Order of two Bloch levels at k = (0, 0, 1) in a face-centred orthorhombic lattice with space group Fmm2

A particle in the infinite continuum has H = −∇² + V, with

V = −C₁ − 1.5 C₂
C₁ = sin 2z
C₂ = cos x cos y sin z

The coordinates are the phases bᵢ·r of the conventional cell's reciprocal basis, so ∇² = ∂x² + 1.5∂y² + 0.5∂z², with energies in units of ħ²b₁²/2m. Reciprocal vectors G = (h, j, l) have integer entries that are all even or all odd, and |G|² = h² + 1.5j² + 0.5l².

At Bloch vector k = (0, 0, 1), sector A is even under (x, y, z) → (x, −y, z), and odd under (−x, y, z). Sector B is even under (−x, y, z), and odd under (x, −y, z). Bound their lowest levels, E_A and E_B, and Δ = E_B − E_A.

Bounds are rounded outwards (lower ones down, upper ones up). Percentages, and bounds on Δ for this V, come from the printed numbers.

Term by term V ≥ −(1×1 + 1.5×1) = −2.5, and subdividing the cell proves V ≥ v = −2.18.

Sector A has symmetrized waves of kinetic energy 2.5, 4.5, 4.5, …, of which nine are needed.

function | kinetic energy t | mean square
f₁ = sin x cos y | 2.5 | 1/4
f₂ = sin 2x sin z | 4.5 | 1/4
f₃ = sin 2x cos z | 4.5 | 1/4
f₄ = sin x cos y sin 2z | 4.5 | 1/8
f₅ = sin 2x cos 3z | 8.5 | 1/4
f₆ = sin 2x cos 2y sin z | 10.5 | 1/8
f₇ = sin 2x cos 2y cos z | 10.5 | 1/8
f₈ = sin x cos y cos 4z | 10.5 | 1/8
f₉ = sin 2x cos 2y cos 3z | 14.5 | 1/8

C₁f₁ = f₄
C₂f₁ = (1/4) f₂ + (1/4) f₆
Vf₁ = −0.375 f₂ − f₄ − 0.375 f₆
C₁f₄ = (1/2) f₁ − (1/2) f₈
C₂f₄ = (1/8) f₃ − (1/8) f₅ + (1/8) f₇ − (1/8) f₉
Vf₄ = −0.5 f₁ − 0.1875 f₃ + 0.1875 f₅ − 0.1875 f₇ + 0.5 f₈ + 0.1875 f₉

So f₁ has energy θ = 2.5, and squared couplings (after normalization) w₂ = 0.375² = 0.140625, w₄ = 1²/2 = 0.5 and w₆ = 0.375²/2 = 0.0703125. Orthogonal to f₁ and f₄, H ≥ t + v ≥ 4.5 − 2.18 = 2.32. So E = 1.921 is a lower bound if the Schur complement of H − E on f₁ and f₄ is nonnegative. Each other function lowers that by at most the product of its couplings over t + v − E, which leaves 1/4 × [[a, b], [b, c]], with
a = 0.579 − 0.140625/0.399 − 0.0703125/6.399 ≥ 0.2155
c = 1.2895 − (9/256)/0.399 − (9/256)/4.399 − (73/512)/6.399 − (9/512)/10.399 ≥ 1.1694
b = −0.5
As a > 0 and ac ≥ b², E_A ≥ 1.921. From above, f₁ + u f₄ has energy (2.5 − u + 2.25 u²)/(1 + 0.5 u²), and u = 0.45 gives E_A ≤ 2.276.

Sector B starts at t = 2.5, 4.5, 4.5, …, of which nine are needed.

function | t | mean square
g₁ = cos x sin y | 2.5 | 1/4
g₂ = cos x sin y sin 2z | 4.5 | 1/8
g₃ = sin 2y sin z | 6.5 | 1/4
g₄ = sin 2y cos z | 6.5 | 1/4
g₅ = cos 2x sin 2y sin z | 10.5 | 1/8
g₆ = cos 2x sin 2y cos z | 10.5 | 1/8
g₇ = cos x sin y cos 4z | 10.5 | 1/8
g₈ = sin 2y cos 3z | 10.5 | 1/4
g₉ = cos 2x sin 2y cos 3z | 14.5 | 1/8

C₁g₁ = g₂
C₂g₁ = (1/4) g₃ + (1/4) g₅
Vg₁ = −g₂ − 0.375 g₃ − 0.375 g₅
C₁g₂ = (1/2) g₁ − (1/2) g₇
C₂g₂ = (1/8) g₄ + (1/8) g₆ − (1/8) g₈ − (1/8) g₉
Vg₂ = −0.5 g₁ − 0.1875 g₄ − 0.1875 g₆ + 0.5 g₇ + 0.1875 g₈ + 0.1875 g₉

Here θ = 2.5, and w₂ = 1²/2 = 0.5, w₃ = 0.375² = 0.140625 and w₅ = 0.375²/2 = 0.0703125. Keeping g₁ and g₂, with E = 2.195 below 4.5 − 2.18:
a = 0.305 − 0.140625/2.125 − 0.0703125/6.125 ≥ 0.2273
c = 1.1525 − (9/256)/2.125 − (91/512)/6.125 − (9/512)/10.125 ≥ 1.1052
b = −0.5
As a > 0 and ac ≥ b², E_B ≥ 2.195. From above, g₁ + u g₂ has energy (2.5 − u + 2.25 u²)/(1 + 0.5 u²), and u = 0.45 gives E_B ≤ 2.276.

So far −0.081 ≤ Δ ≤ 0.355, which leaves the order open. Now let P project on a sector's n functions of least kinetic energy, listed above or not. Ritz's upper bound ignores the rest. Schur's lower bound keeps the couplings to them, but lowers V to −2.18 among them. Aronszajn's lowers W = V + 2.18 ≥ 0 to WP(PWP)⁻¹PW, and also bounds the second level, which Temple's inequality needs.

sector | n | Ritz (upper) | Schur | Aronszajn | Temple | (upper − best lower)/splitting | time
A | 1 | 2.50 | 1.59 | 1.75 | no bound | 1994% | 5 ms
A | 5 | 2.208 | 2.184 | 2.185 | 2.131 | 61% | 5 ms
A | 12 | 2.1910 | 2.1898 | 2.1899 | 2.1852 | 2.9% | 4 ms
A | 29 | 2.1900612 | 2.1900518 | 2.1900519 | 2.1899607 | 0.025% | 7 ms
A | 65 | 2.19005268 | 2.19005267 | 2.19005267 | 2.19005265 | 2.7×10⁻⁵% | 12 ms
B | 1 | 2.50 | 1.66 | 1.80 | no bound | 1861% | 4 ms
B | 3 | 2.276 | 2.194 | 2.199 | 2.150 | 205% | 4 ms
B | 12 | 2.22836 | 2.22753 | 2.22755 | 2.22442 | 2.2% | 5 ms
B | 32 | 2.2276649 | 2.2276622 | 2.2276622 | 2.2276407 | 0.0072% | 6 ms
B | 77 | 2.22766250 | 2.22766248 | 2.22766248 | 2.22766248 | 5.3×10⁻⁵% | 13 ms

Hence 0.03760980 ≤ Δ ≤ 0.03760983, and A is lower. Among all the levels at this k (uncertified), E_A is band 3 and E_B is band 4.

First-order perturbation theory gives Δ = 0, missing the splitting. Second order gives 2.5 − 0.640625/2 − 0.0703125/8 ≈ 2.1709 for A, which is provably too low, by about 51% of |Δ|. For B it gives 2.5 − 0.5/2 − 0.140625/4 − 0.0703125/8 ≈ 2.2061, which is provably too low, by about 57% of |Δ|.

By Hellmann–Feynman, ⟨C⟩ is a level's slope in that term's amplitude. Every term has mean 0 in f₁ and g₁. The means in the converged states are uncertified, and the last column is proved.

term | mean in state A | in state B | Δ without the term
C₁ | 0.42 | 0.42 | [0.0346, 0.0347]
C₂ | 0.11 | 0.06 | [−0.000001, 0.000001]